Three different atoms in a one-dimensional trap

Atoms A, B and C of masses 3, 3 and 1 move on a continuous line, each in a harmonic trap with ħ = ω = 1. Pairs repel by gδ(x − x′), with g(AB) = 5, g(AC) = 1 and g(BC) = 0.5. E is the third level of odd parity of the internal motion, without the centre of mass's ½.

Bounds are rounded outwards (lower ones down, upper ones up). Gaps come from the printed numbers.

In mass-scaled coordinates this is a plane oscillator, where a pair of reduced mass μ makes a δ line of strength γ = g√μ: 5√(3/2) = 6.1237 for AB, 1√(3/4) = 0.86603 for AC and 0.5√(3/4) = 0.43301 for BC. Each ordering fills a wedge of angle φ, with cos²φ = (3/2) × (3/4)/3² = 1/8 (69.295°) for BAC, cos²φ = (3/2) × (3/4)/3² = 1/8 (69.295°) for ABC and cos²φ = (3/4) × (3/4)/1² = 9/16 (41.410°) for ACB. Free levels are 2, 2, 4, 4, 4, 4, 6, 6, …, and hard cores on all three pairs give 1 + 180°/41.410° in ACB, so 4 ≤ E ≤ 5.347.

Weinstein weakens each line by letting it act on only n Hermite modes. With G their free resolvent, each negative eigenvalue of 1/γ + G(ε) is a level lifted above ε. One mode for each line lifts this level by less than 0.01.

Rayleigh–Ritz with polynomials in each wedge's polar coordinates gives upper bounds. Gaps are relative to the shift from 4, about 0.0972.
n | trial functions | lower | upper | gap | time
1 | hard cores | 4.00 | 5.35 | 1389% | 0.11 s
2 | 18 | 4.09 | 4.26 | 175% | 0.12 s
4 | 60 | 4.097211 | 4.097291 | 0.082% | 0.15 s
8 | 126 | 4.09721765 | 4.09721851 | 0.00088% | 0.22 s
So 4.09721765 ≤ E ≤ 4.09721851. Eight modes give 4.050 without AB (whose trial ⟨V⟩ is 0.001), 4.027 without AC (whose trial ⟨V⟩ is 0.059) and 4.048 without BC (whose trial ⟨V⟩ is 0.045).

The same methods enclose the other low levels of this symmetry.
level | free | bounds (lower at n = 8) | all cores hard
lowest | 2 | [2.504300, 2.504309] | 1 + 180°/69.295° ≈ 3.598 in BAC
second | 2 | [2.990423, 2.990450] | 1 + 180°/69.295° ≈ 3.598 in ABC
fourth | 4 | [4.455369, 4.455393] | 3 + 180°/69.295° ≈ 5.598 in BAC
fifth | 4 | [4.934691, 4.934784] | 3 + 180°/69.295° ≈ 5.598 in ABC
sixth | 4 | [5.109834, 5.109836] | 1 + 360°/69.295° ≈ 6.195 in BAC

Scaling all couplings:
g(AB), g(AC), g(BC) | lower at n = 16 | upper
0.5, 0.1, 0.05 | 4.0089523 | 4.0089524
2.5, 0.5, 0.25 | 4.0465585 | 4.0465586
10, 2, 1 | 4.2067927 | 4.2067934
50, 10, 5 | 4.8326578 | 4.8326594